A quantum dot of 16 unit cubes in two layers

Layer 1:
· A B ·
C D E ·
F G H I

Layer 2:
· J · ·
K L M ·
N O P ·

Layers are stacked along z, with x to the right and y up the page. Bound the lowest eigenvalue λ of the continuum −∇² in the union of A to P, with ψ = 0 on its surface. How is the kinetic energy shared between the directions?

Bounds, including the ranges in percent, are rounded outwards (lower ones down, upper ones up). Gaps and those ranges come from the printed bounds.

Enlarging the dot lowers λ, so the enclosing 4×3×2 box gives λ ≥ π²(1/16 + 1/9 + 1/4) ≥ 4.180. The ball of the same volume 16, with a radius just under 1.5632, lies lower too (Faber–Krahn), so λ ≥ π²/1.5632² ≥ 4.038. Along a wall-to-wall chord of length ℓ, the kinetic energy is at least π²/ℓ² per unit probability. Summed over the axis-parallel chords through a point, 1/ℓ² is 1/16 + 1/9 + 1/4 = 61/144 in G and H; 1/9 + 1/9 + 1/4 = 17/36 in D, E, L and O; 1/16 + 1/4 + 1/4 = 9/16 in F; 1/9 + 1/4 + 1/4 = 11/18 in A, C, K, M, N and P; 1/9 + 1/4 + 1 = 49/36 in B and J; 1/16 + 1 + 1 = 33/16 in I. So λ ≥ 61π²/144 ≥ 4.180.

A plane section, which costs at least its own lowest level (certified separately), can replace two of the chords. Each cube then pays for its section and for the chord normal to it.

normal | sections and their lower bounds | a cheapest cube | λ ≥
x | ADGJLO 3.56; BEHMP 4.69; CFKN 4.93; I 19.73 | G: 3.56 + π²/16 | 4.17
y | FGHINOP 3.49; CDEKLM 3.56; ABJ 9.58 | G: 3.49 + π²/9 | 4.58
z | ABCDEFGHI 2.67; JKLMNOP 3.26 | A: 2.67 + π²/4 | 5.13

The inscribed 3×2×2 box CDEFGHKLMNOP gives λ ≤ 11π²/18 ≤ 6.032. A better trial state mixes the normalized ground states of three boxes, each extended by zero: u₁ on CDEFGHKLMNOP (3×2×2, level 6.032), u₂ on ABDEGH (2×3×1, level 13.44) and u₃ on ADGJLO (1×3×2, level 13.44). Where they overlap, (∫uᵢuⱼ, ∫∇uᵢ·∇uⱼ) is (0.394, 1.84) for u₁u₂; (0.580, 2.71) for u₁u₃; (0.360, 2.18) for u₂u₃. These are rounded to the safe side, and ψ = 20u₁ + u₂ + 2u₃ has ∫ψ² ≥ 468.6 and ∫|∇ψ|² ≤ 2779.12, so λ ≤ 5.931.

Hersch's method gives each shared face its own number p, and adds p∫ψ² over that face to the energy on one side and −p∫ψ² on the other, which changes nothing in total. Each cube then separates into intervals with these Robin coefficients at their ends (∞ at walls), and λ is at least the lowest cube's level. The table gives each interval's two coefficients and its ground state, with rounded constants and coordinates measured within the cube, and adds up the exact levels, each rounded down.

cube | x ends: ground state | y | z | level ≥
A | (∞, 1.4): sin(2.15x) | (−1.8, ∞): sinh(1.68(1−y)) | (∞, 0.7): sin(1.92z) | 4.61 − 2.82 + 3.68 = 5.47
B | (−1.4, ∞): sinh(1.14(1−x)) | (−1.8, ∞): sinh(1.68(1−y)) | (∞, ∞): sin(πz) | −1.31 − 2.82 + 9.86 = 5.73
C | (∞, −1): x | (0.2, ∞): sin(1.69(1−y)) | (∞, 0.1): sin(1.63z) | 2.85 + 2.66 = 5.51
D | (1, 0.6): cos(1.18x − 0.70) | (0.2, 1.8): sin(1.17(1−y) + 0.57) | (∞, 0.1): sin(1.63z) | 1.38 + 1.35 + 2.66 = 5.39
E | (−0.6, ∞): sin(1.05(1−x)) | (0.2, 1.8): sin(1.17(1−y) + 0.57) | (∞, 0.3): sin(1.74z) | 1.10 + 1.35 + 3.03 = 5.48
F | (∞, −0.7): sin(0.921x) | (∞, −0.2): sin(1.43y) | (∞, 0.1): sin(1.63z) | 0.84 + 2.05 + 2.66 = 5.55
G | (0.7, 0.5): cos(1.04x − 0.59) | (∞, −0.2): sin(1.43y) | (∞, −0.1): sin(1.50z) | 1.08 + 2.05 + 2.26 = 5.39
H | (−0.5, 3.7): sin(0.799(1−x) + 0.21) | (∞, −0.2): sin(1.43y) | (∞, 0.2): sin(1.69z) | 0.63 + 2.05 + 2.85 = 5.53
I | (−3.7, ∞): sinh(3.70(1−x)) | (∞, ∞): sin(πy) | (∞, ∞): sin(πz) | −13.66 + 9.86 + 9.86 = 6.06
J | (∞, ∞): sin(πx) | (−2.3, ∞): sinh(2.25(1−y)) | (−0.7, ∞): sin(0.921(1−z)) | 9.86 − 5.06 + 0.84 = 5.64
K | (∞, −0.9): sin(0.542x) | (0.2, ∞): sin(1.69(1−y)) | (−0.1, ∞): sin(1.50(1−z)) | 0.29 + 2.85 + 2.26 = 5.40
L | (0.9, 0.8): cos(1.22x − 0.64) | (0.3, 2.3): sin(1.29(1−y) + 0.51) | (−0.1, ∞): sin(1.50(1−z)) | 1.48 + 1.66 + 2.26 = 5.40
M | (−0.8, ∞): sin(0.759(1−x)) | (0.3, ∞): sin(1.74(1−y)) | (−0.3, ∞): sin(1.35(1−z)) | 0.57 + 3.03 + 1.82 = 5.42
N | (∞, −0.6): sin(1.05x) | (∞, −0.2): sin(1.43y) | (−0.1, ∞): sin(1.50(1−z)) | 1.10 + 2.05 + 2.26 = 5.41
O | (0.6, 0.4): cos(0.956x − 0.56) | (∞, −0.3): sin(1.35y) | (0.1, ∞): sin(1.63(1−z)) | 0.91 + 1.82 + 2.66 = 5.39
P | (−0.4, ∞): sin(1.26(1−x)) | (∞, −0.3): sin(1.35y) | (−0.2, ∞): sin(1.43(1−z)) | 1.59 + 1.82 + 2.05 = 5.46

Hence λ ≥ 5.39, set by D, G and O, which beats the planes' 5.13. Subdividing tightens this. Each row below uses the optimal p on its grid for the lower bound, and Rayleigh–Ritz with piecewise triquadratic functions for the upper one. Graded parts grow as 1:3:5 from both ends.

parts per side | numbers p | functions | lower | upper | gap/upper | time
1 | 26 | 57 | 5.44 | 5.70 | 4.6% | 9 ms
2 equal | 296 | 707 | 5.50 | 5.65 | 2.7% | 50 ms
4 equal | 2720 | 6855 | 5.557 | 5.626 | 1.2% | 0.9 s
4 graded | 2720 | 6855 | 5.576 | 5.622 | 0.82% | 1.0 s
6 graded | 9576 | 24587 | 5.595 | 5.619 | 0.43% | 9.6 s

Let T be the ground state's kinetic energy along one axis. Multiplying that term by t is the same as dividing lengths along the axis by √t, and the new level is at most 5.619 + (t − 1)T.

axis | t | lower | upper | hence
x | 0.64 | 5.112 | 5.158 | T ≤ 1.41
x | 1.44 | 6.099 | 6.145 | T ≥ 1.09
y | 0.64 | 4.896 | 4.926 | T ≤ 2.01
y | 1.44 | 6.352 | 6.419 | T ≥ 1.66
z | 0.64 | 4.662 | 4.708 | T ≤ 2.66
z | 1.44 | 6.680 | 6.726 | T ≥ 2.41

With 5.595 ≤ λ ≤ 5.619, T is 19% to 26% of λ along x (the best trial state has 21.9%), 29% to 36% of λ along y (the best trial state has 33.3%) and 42% to 48% of λ along z (the best trial state has 44.8%).